Seven quantum particles joined as a network of 12 bonds: bounds from springs

Seven distinguishable particles of mass 1 move in the three-dimensional continuum at zero total momentum. They are bonded along 12, 14, 16, 23, 26, 34, 35, 36, 45, 46, 56, 67, and H = Σpᵢ²/2mᵢ + Σ_bonds v(r), with ħ = 1. Bound the ground-state energy E for v = −1/r and v = r^(3/2).

Bounds are rounded outwards (lower ones down, upper ones up), and the constants in their formulas in the safe direction. Percentages come from the printed numbers.

If the kinetic energy is at least Σap², with each p conjugate to its bond, then E is at least the sum of the lowest levels e(a) of ap² + v. The naive split divides each particle's 1/2m equally among its bonds. Any springs kr²/2 on the bonds give a split that wastes nothing: if their ground state has ⟨r²⟩ = (3/2)D on a bond, then a = kD²/2 and p = Σₗ⟨rₗ·r⟩pₗ/⟨r²⟩ (optimized Hall–Post). In the tables D, a and e are rounded down in turn, and sums count each bond of a row. For k = 1 the normal modes' z = ω² solve (z − 1)(z − 7)(z² − 7z + 11)(z² − 9z + 19) = 0, and are 1, 2.38, 3.38, 4.62, 5.62, 7, so Σω = ΣD ≈ 11.55.
bonds | naive a | D | a
12 | 1/6 + 1/6 = 1/3 | 1.020171 | 0.520374
14, 23 | 1/6 + 1/8 = 7/24 | 0.984970 | 0.485082
16, 26 | 1/6 + 1/12 = 1/4 | 0.916741 | 0.420207
34 | 1/8 + 1/8 = 1/4 | 0.911165 | 0.415110
35, 45 | 1/8 + 1/6 = 7/24 | 0.960675 | 0.461448
36, 46 | 1/8 + 1/12 = 5/24 | 0.848660 | 0.360111
56 | 1/6 + 1/12 = 1/4 | 0.919602 | 0.422833
67 | 1/12 + 1/2 = 7/12 | 1.274291 | 0.811908

For v = −1/r, scaling gives e(a) = −0.25/a. The best springs obey k ∝ 1/D^(3/2), solved by iteration (0.06 s) and rounded.
bond | naive e | e at k = 1 | tuned k | D | a | e
12 | −0.7500 | −0.4805 | 0.65 | 1.2081 | 0.4743 | −0.5271
14 (×2) | −0.8572 | −0.5154 | 0.73 | 1.1191 | 0.4571 | −0.5470
16 (×2) | −1.0000 | −0.5950 | 0.81 | 1.0422 | 0.4399 | −0.5684
34 | −1.0000 | −0.6023 | 0.89 | 0.9784 | 0.4259 | −0.5870
35 (×2) | −0.8572 | −0.5418 | 0.8 | 1.0548 | 0.4450 | −0.5618
36 (×2) | −1.2000 | −0.6943 | 1 | 0.9075 | 0.4117 | −0.6073
56 | −1.0000 | −0.5913 | 0.85 | 1.0081 | 0.4319 | −0.5789
67 | −0.4286 | −0.3080 | 0.19 | 2.7492 | 0.7180 | −0.3482
Summing over bonds gives E ≥ −11.0074 (naive), −6.6751 (k = 1) and −6.6102 (tuned k). Parabolas α + 0.158 kr²/2 that touch v lie above it, so envelope theory gives Σα + (3/2)Σω ≤ −8.8163 + 14.7908 × √0.158, and E ≤ −2.9370. A Gaussian with variances sD has ⟨H⟩ ≤ 3.6977/s − 9.1087/√s, so E ≤ −5.6094 at s = 0.659. Write it as exp(−ρ²/4s). Any function of this hyperradius ρ sees at most −0.82172∇² − 37.008/ρ in 18 dimensions, the operator that reproduces those terms, so E ≤ −5.7672.
Thus −6.6102 ≤ E ≤ −5.7672. Relative to the best upper bound, the three splits fall short by 91%, 16% and 15%, and the envelope misses by 49%. Tuning the springs closes 7% of the gap left at k = 1.

For v = r^(3/2), scaling gives e(a) ≥ 2.70809 a^(3/7). The best springs obey k ∝ 1/D^(1/4), solved by iteration (0.06 s) and rounded.
bond | naive e | e at k = 1 | tuned k | D | a | e
12 | 1.691 | 2.04684 | 0.95 | 1.040871 | 0.514620 | 2.03711
14 (×2) | 1.597 | 1.98615 | 0.96 | 1.000966 | 0.480927 | 1.97884
16 (×2) | 1.494 | 1.86762 | 0.98 | 0.929780 | 0.423600 | 1.87407
34 | 1.494 | 1.85788 | 0.98 | 0.920977 | 0.415617 | 1.85885
35 (×2) | 1.597 | 1.94408 | 0.97 | 0.973104 | 0.459261 | 1.94013
36 (×2) | 1.382 | 1.74809 | 1 | 0.855971 | 0.366343 | 1.76099
56 | 1.494 | 1.87262 | 0.98 | 0.930144 | 0.423932 | 1.87470
67 | 2.149 | 2.47673 | 0.89 | 1.345029 | 0.805050 | 2.46775
Summing over bonds gives E ≥ 18.968 (naive), 23.34595 (k = 1) and 23.34647 (tuned k). Parabolas α + 1.48 kr²/2 that touch v lie above it, so envelope theory gives Σα + (3/2)Σω ≤ 3.459 + 17.016 × √1.48, and E ≤ 24.160. A Gaussian with variances sD has ⟨H⟩ ≤ 4.2540/s + 25.374 s^(3/4), so E ≤ 23.366 at s = 0.425. Functions of its hyperradius see at most −0.94534∇² + 2.9337 ρ^(3/2) in 18 dimensions, so E ≤ 23.362.
Thus 23.34647 ≤ E ≤ 23.362. Relative to the best upper bound, the three splits fall short by 19%, 0.069% and 0.066%, and the envelope misses by 3.4%. Tuning the springs closes 3% of the gap left at k = 1.